Two electrons in a cavity of radius 20, lowest ³S state: a lower bound from the local energy, built term by term

Electrons 1 and 2 move around a fixed centre. Their distances from it are a and b, and from each other u, and ∇ acts on the coordinates of both. A hard wall confines them to a ≤ 20 and b ≤ 20. E is the lowest level with orbital angular momentum 0 whose spatial wave function is antisymmetric in 1 and 2. In atomic units
  H = −∇²/2 + V, with V = 1/u.
A large variational calculation gives E ≈ 0.1263471 (computed). The task is to prove a lower bound without a basis set.

Use Hylleraas's coordinates s = a + b, t = a − b and u. Let p = ab, and let c = (a² + b² − u²)/(2ab) be the cosine of the angle at the centre. So V = 1/u, and the configurations are |t| ≤ u ≤ s, with a ≤ 20 and b ≤ 20. The lowest state is unique and has no nodes beyond those that its symmetry forces, so it is χ times a function of s, t and u that is even in t, where χ = st. As ∇²χ = 0, ∇²(χf) = χΔf, where Δf = ∇²f + 2∇χ·∇f/χ. Then
  |∇s|² = 2, |∇t|² = 2, |∇u|² = 2, ∇s·∇t = 0, ∇s·∇u = s(1 − c)/u, ∇t·∇u = t(1 + c)/u, Δs = 4/s + 2s/p, Δt = 4/t − 2t/p, Δu = 8/u.

The local energy of φ = χ exp(−S) is
  W = Hφ/φ = V + ΔS/2 − |∇S|²/2.
For any state ψ of this form, integration by parts gives ⟨ψ|H − W|ψ⟩ = ∫|∇ψ − ψ∇φ/φ|²/2 ≥ 0, so E ≥ inf W (Barta's inequality). Here S must be finite inside the region. It may have cusps, but no kink across a surface, which would add a delta function to W. W is concave in the coefficients of S, so optimizing them is a convex problem with one constraint for each configuration, and only a few constraints are active. Adding a multiple of f to S changes W at the rate Δf/2 − ∇S·∇f. It can raise the best bound by at most its coefficient times the sum of these rates, weighted by the active constraints' Lagrange multipliers. Limits are for ε → 0⁺. Where W diverges, the constraint is that its leading coefficient is not negative, and the rates are those of that coefficient. The rates use the printed coefficients. Multipliers and optimized values are only computed. The multipliers add up to 1, apart from those where W diverges, and negligible ones are left out. “Proved” means that W ≥ the bound, with its denominators cleared, was verified rigorously for all configurations by Bernstein subdivision. Proved bounds are rounded down, and the gaps and their percentages come from the bounds and E as printed.

Start with S = αu + β(ln(400 − a²) + ln(400 − b²)), for which
  W = (4α + 1)/u − α² − 3β/(400 − a²) − 2βa/(s(400 − a²)) − 2βa/(t(400 − a²)) − 2βa²/(400 − a²)² − 3β/(400 − b²) − 2βb/(s(400 − b²)) + 2βb/(t(400 − b²)) − 2βb²/(400 − b²)² − (−βa/(400 − a²) − βb/(400 − b²))² − (βb/(400 − b²) − βa/(400 − a²))² − αs(1 − c)(−βa/(400 − a²) − βb/(400 − b²))/u − αt(1 + c)(βb/(400 − b²) − βa/(400 − a²))/u.
With β = −1 and α = 0.01, E ≥ 0.087 is proved, which leaves a gap of 0.039 to the computed E.
At the optimum, the active constraints are:
  (1) s = 22, t = 0, u = 22 (in line on opposite sides of the centre): multiplier 1
  (2) s = 20, t = 20 − ε, u = 20 (electron 2 at the centre, electron 1 at the wall, in line on opposite sides of the centre): ε²W → −2β² − 2β, multiplier 0.017

Each new term comes from a scan of simple ones, with constants sized from the variational wave function. Every candidate in turn is added, with all the coefficients roughly optimized, and one is picked by how much of the gap it closes, with a penalty for a long Δf. The other candidates shown are sampled afterwards, favouring those that gain, but leaving out any that beat it or nearly tie. Pairs of the candidates shown are tried too, though some may be skipped. A pair is kept only if it looks clearly better than those tried that include the term picked and have no tiny coefficient. The search also tries dropping a term that it added earlier, or changing any constant in it. These tries are reported only when they are adopted.

Round 1. About 110 candidates are tried for a term γf, including these:
  f = a² + b², Δf = 20.
  f = st²/(200 + s² + t²), Δf = 12s/(200 + s² + t²) + 4t²/(s(200 + s² + t²)) − 2st²/(p(200 + s² + t²)) − 48st²/(200 + s² + t²)² − 4s³t²/(p(200 + s² + t²)²) + 4st⁴/(p(200 + s² + t²)²) + 16s³t²/(200 + s² + t²)³ + 16st⁴/(200 + s² + t²)³.
  f = u²/(s + u), Δf = 20/(s + u) − 4s(1 − c)/(s + u)² − 4u²/(s(s + u)²) − 16u/(s + u)² − 2su²/(p(s + u)²) + 4su(1 − c)/(s + u)³ + 8u²/(s + u)³.
  f = t²u², Δf = 4t²(7 + 2c) + 12u² − 4t²u²/p.
  f = (s² + t²)², Δf = 96(s² + t²).
  f = ln(500 + a²) + ln(500 + b²), Δf = 6/(500 + a²) + 4a/(s(500 + a²)) + 4a/(t(500 + a²)) − 4a²/(500 + a²)² + 6/(500 + b²) + 4b/(s(500 + b²)) − 4b/(t(500 + b²)) − 4b²/(500 + b²)².
  f = t⁴, Δf = 40t² − 8t⁴/p.
With all the coefficients optimized again:
  f | rates at (1), (2) | weighted sum | best γ | bound
  a² + b² | 6.1, 0 | 6.1 | 0.0054 | 0.118
  st²/(200 + s² + t²) | 0.19, 0 | 0.19 | no gain (meaning under about 1% of what is left to gain)
  u²/(s + u) | −0.021, 0 | −0.021 | −0.43 | 0.096
  t²u² | 2900, 0 | 2900 | no gain
  (s² + t²)² | 16000, 0 | 16000 | 0.0000015 | 0.107
  ln(500 + a²) + ln(500 + b²) | 0.0073, 0 | 0.0073 | 3.2 | 0.107
  t⁴ | 0, 0 | 0 | no gain
Keep a² + b², so that S = αu + β(ln(400 − a²) + ln(400 − b²)) + γ(a² + b²).
With γ = 0.0054, β = −1 and α = −0.09, E ≥ 0.1174 is proved, which leaves a gap of 0.0089.
At the optimum, the active constraints are:
  (1) s = 26.1, t = 0, u = 19.4 (96° apart as seen from the centre): multiplier 1
  (2) s = 20, t = 20 − ε, u = 20 (electron 2 at the centre, electron 1 at the wall, in line on opposite sides of the centre): ε²W → −2β² − 2β, multiplier 0.013

Round 2. About 110 candidates are tried for a term δf, including these:
  f = a⁴ + b⁴, Δf = 18(s² + t²).
  f = (s² + t²)².
  f = u(s² + t²), Δf = 8(s² + t² + 6u²)/u.
  f = t⁴/s³, Δf = 40t²/s³ + 12t⁴/s⁵ − 14t⁴/(s³p).
  f = ln(30 + a) + ln(30 + b), Δf = 2/(a(30 + a)) + 2/(s(30 + a)) + 2/(t(30 + a)) − 1/(30 + a)² + 2/(b(30 + b)) + 2/(s(30 + b)) − 2/(t(30 + b)) − 1/(30 + b)².
  f = u³/(50 + s)², Δf = 36u/(50 + s)² − 12su(1 − c)/(50 + s)³ − 8u³/(s(50 + s)³) − 4su³/(p(50 + s)³) + 12u³/(50 + s)⁴.
  f = a³ + b³, Δf = 3(7s² + t²)/s.
With all the coefficients optimized again:
  f | rates at (1), (2) | weighted sum | best δ | bound
  a⁴ + b⁴ | 2800, 0 | 2800 | 0.0000020 | 0.1219
  (s² + t²)² | 6000, 0 | 6000 | 0.00000058 | 0.1203
  u(s² + t²) | 91, 0 | 91 | 0.000059 | 0.1221
  t⁴/s³ | 0, 0 | 0 | no gain
  ln(30 + a) + ln(30 + b) | −0.0045, 0 | −0.0045 | no gain
  u³/(50 + s)² | 0.020, 0 | 0.02 | no gain
  a³ + b³ | 82, 0 | 82 | 0.000048 | 0.1209
Keep u(s² + t²), so that S = αu + β(ln(400 − a²) + ln(400 − b²)) + γ(a² + b²) + δu(s² + t²).
With δ = 0.000059, γ = 0.0031, β = −1 and α = −0.122, E ≥ 0.1219 is proved, which leaves a gap of 0.0044.
At the optimum, the active constraints are:
  (1) s = 26.9, t = 0, u = 20 (96° apart as seen from the centre): multiplier 0.79
  (2) s = 13, t = 0, u = 13 (in line on opposite sides of the centre): multiplier 0.17
  (3) s = 29.7, t = 6.8, u = 29.7 (in line on opposite sides of the centre): multiplier 0.04
  (4) s = 20, t = 20 − ε, u = 20 (electron 2 at the centre, electron 1 at the wall, in line on opposite sides of the centre): ε²W → −2β² − 2β, multiplier 0.01

Round 3. About 100 candidates are tried for a term ηf, including these:
  f = a²/(30 + a) + b²/(30 + b).
  f = ln(100 + s + u), Δf = 4/(s(100 + s + u)) + 8/(u(100 + s + u)) + 2s/(p(100 + s + u)) − 4/(100 + s + u)² − 2s(1 − c)/(u(100 + s + u)²).
  f = a³ + b³.
  f = s²t², Δf = 12s² + 12t².
  f = ln(30 + a) + ln(30 + b).
With all the coefficients optimized again:
  f | rates at (1), (2), (3), (4) | weighted sum | best η | bound
  a²/(30 + a) + b²/(30 + b) | −0.060, 0.23, −0.37, 0 | −0.023 | −0.078 | 0.1236
  ln(100 + s + u) | −0.0018, 0.0063, −0.0091, 0 | −0.00072 | no gain
  a³ + b³ | 54, 140, −470, 0 | 48 | 0.000043 | 0.1239
  s²t² | 4300, 1000, −3500, 0 | 3400 | 0.00000083 | 0.1236
  ln(30 + a) + ln(30 + b) | −0.0056, 0.012, −0.015, 0 | −0.0030 | no gain
Keep a³ + b³, so that S = αu + β(ln(400 − a²) + ln(400 − b²)) + γ(a² + b²) + δu(s² + t²) + η(a³ + b³).
With η = 0.000043, δ = 0.00004, γ = 0.0032, β = −1 and α = −0.1162, E ≥ 0.1238 is proved, which leaves a gap of 0.0025.
At the optimum, the active constraints are:
  (1) s = 26.2, t = 0.2, u = 18.5 (90° apart as seen from the centre): multiplier 0.45
  (2) s = 17.7, t = 13.7, u = 17.7 (in line on opposite sides of the centre): multiplier 0.25
  (3) s = 14, t = 1, u = 14 (in line on opposite sides of the centre): multiplier 0.19
  (4) s = 24, t = 13, u = 24 (in line on opposite sides of the centre): multiplier 0.11
  (5) s = 20, t = 20 − ε, u = 20 (electron 2 at the centre, electron 1 at the wall, in line on opposite sides of the centre): ε²W → −2β² − 2β, multiplier 0.0022

Round 4. About 100 candidates are tried for a term ζf, including these:
  f = u²/(200 + s²), Δf = 20/(200 + s²) − 8s²(1 − c)/(200 + s²)² − 12u²/(200 + s²)² − 4s²u²/(p(200 + s²)²) + 16s²u²/(200 + s²)³.
  f = t²/(50 + u), Δf = 12/(50 + u) − 4t²/(p(50 + u)) − 4t²(3 + c)/(u(50 + u)²) + 4t²/(50 + u)³.
  f = su², Δf = 4s(6 − c) + 4u²/s + 2su²/p.
  f = t²/s, Δf = 12/s − 6t²/(sp).
  f = ln(100 + a²) + ln(100 + b²), Δf = 6/(100 + a²) + 4a/(s(100 + a²)) + 4a/(t(100 + a²)) − 4a²/(100 + a²)² + 6/(100 + b²) + 4b/(s(100 + b²)) − 4b/(t(100 + b²)) − 4b²/(100 + b²)².
  f = su²/(500 + s² + t²).
  f = u³/(10 + s)², Δf = 36u/(10 + s)² − 12su(1 − c)/(10 + s)³ − 8u³/(s(10 + s)³) − 4su³/(p(10 + s)³) + 12u³/(10 + s)⁴.
With all the coefficients optimized again:
  f | rates at (1), (2), (3), (4), (5) | weighted sum | best ζ | bound
  u²/(200 + s²) | 0.0055, −0.021, 0.0028, −0.018, 0 | −0.0042 | −0.054 | 0.12397
  t²/(50 + u) | 0.088, −0.23, 0.092, −0.22, 0 | −0.025 | no gain
  su² | 75, 250, 280, −850, 0 | 56 | 0.000029 | 0.12444
  t²/s | 0.23, −1.1, 0.42, −0.58, 0 | −0.16 | no gain
  ln(100 + a²) + ln(100 + b²) | −0.0198, 0.0205, 0.0497, −0.0365, 0 | 0.0016 | 0.057 | 0.12394
  su²/(500 + s² + t²) | 0.020, 0.20, 0.24, −0.40, 0 | 0.061 | 0.052 | 0.12473
  u³/(10 + s)² | 0.11, −0.21, 0.15, −0.59, 0 | −0.039 | −0.0021 | 0.12394
Keep su²/(500 + s² + t²), so that S = αu + β(ln(400 − a²) + ln(400 − b²)) + γ(a² + b²) + δu(s² + t²) + η(a³ + b³) + ζsu²/(500 + s² + t²).
With ζ = 0.05, η = 0.00009, δ = 0.000018, γ = 0.00324, β = −1 and α = −0.1484, E ≥ 0.12468 is proved, which leaves a gap of 0.0017.
At the optimum, the active constraints are:
  (1) s = 23.2, t = 8.9, u = 18.4 (97° apart as seen from the centre): multiplier 0.7
  (2) s = 12.2, t = 0, u = 11.6 (144° apart as seen from the centre): multiplier 0.16
  (3) s = 26.2, t = 7.7, u = 26.2 (in line on opposite sides of the centre): multiplier 0.14
  (4) s = 20, t = 20 − ε, u = 20 (electron 2 at the centre, electron 1 at the wall, in line on opposite sides of the centre): ε²W → −2β² − 2β, multiplier 0.0067

Round 5. About 100 candidates are tried for a term κf, including these:
  f = t⁴/s³.
  f = u²/(2000 + s²), Δf = 20/(2000 + s²) − 8s²(1 − c)/(2000 + s²)² − 12u²/(2000 + s²)² − 4s²u²/(p(2000 + s²)²) + 16s²u²/(2000 + s²)³.
  f = t²/(50 + u).
  f = u²/(200 + s²).
  f = u³/(10 + s)².
With all the coefficients optimized again:
  f | rates at (1), (2), (3), (4) | weighted sum | best κ | bound
  t⁴/s³ | 0.069, 0, 0.036, 0 | 0.053 | no gain
  u²/(2000 + s²) | 0.00026, 0.0047, −0.0057, 0 | 0.00014 | 1.2 | 0.12484
  t²/(50 + u) | 0.000058, 0.097, 0.0035, 0 | 0.016 | no gain
  u²/(200 + s²) | 0.0023, 0.011, −0.010, 0 | 0.0020 | 0.22 | 0.12510
  u³/(10 + s)² | 0.063, 0.22, −0.35, 0 | 0.030 | 0.0089 | 0.12490
Keep u²/(200 + s²), so that S = αu + β(ln(400 − a²) + ln(400 − b²)) + γ(a² + b²) + δu(s² + t²) + η(a³ + b³) + ζsu²/(500 + s² + t²) + κu²/(200 + s²).
With κ = 0.23, ζ = 0.05, η = 0.000078, δ = 0.000019, γ = 0.0037, β = −1 and α = −0.1616, E ≥ 0.12507 is proved, which leaves a gap of 0.0013.

So far, S = −0.1616u − (ln(400 − a²) + ln(400 − b²)) + 0.0037(a² + b²) + 0.000019u(s² + t²) + 0.000078(a³ + b³) + 0.05su²/(500 + s² + t²) + 0.23u²/(200 + s²)
gives E ≥ 0.12507. The gap is 3.2% of the first one. Optimized, all the terms give 0.12510, and leaving out one that was added earlier would give:
  without a² + b²: 0.1214
  without u(s² + t²): 0.1241
  without a³ + b³: 0.1221
  without su²/(500 + s² + t²): 0.1240

The search went further. Those steps are left out, as each gained little or was not proved, but they did lead to a better bound. The best one proved is E ≥ 0.1252, which leaves a gap of 0.0011, and comes from
  S = −0.1728u − (ln(400 − a²) + ln(400 − b²)) + 0.00378(a² + b²) + 0.000022u(s² + t²) + 0.000077(a³ + b³) + 0.06su²/(500 + s² + t²) + 0.45u²/(200 + s²) − 0.01u³/(10 + s)².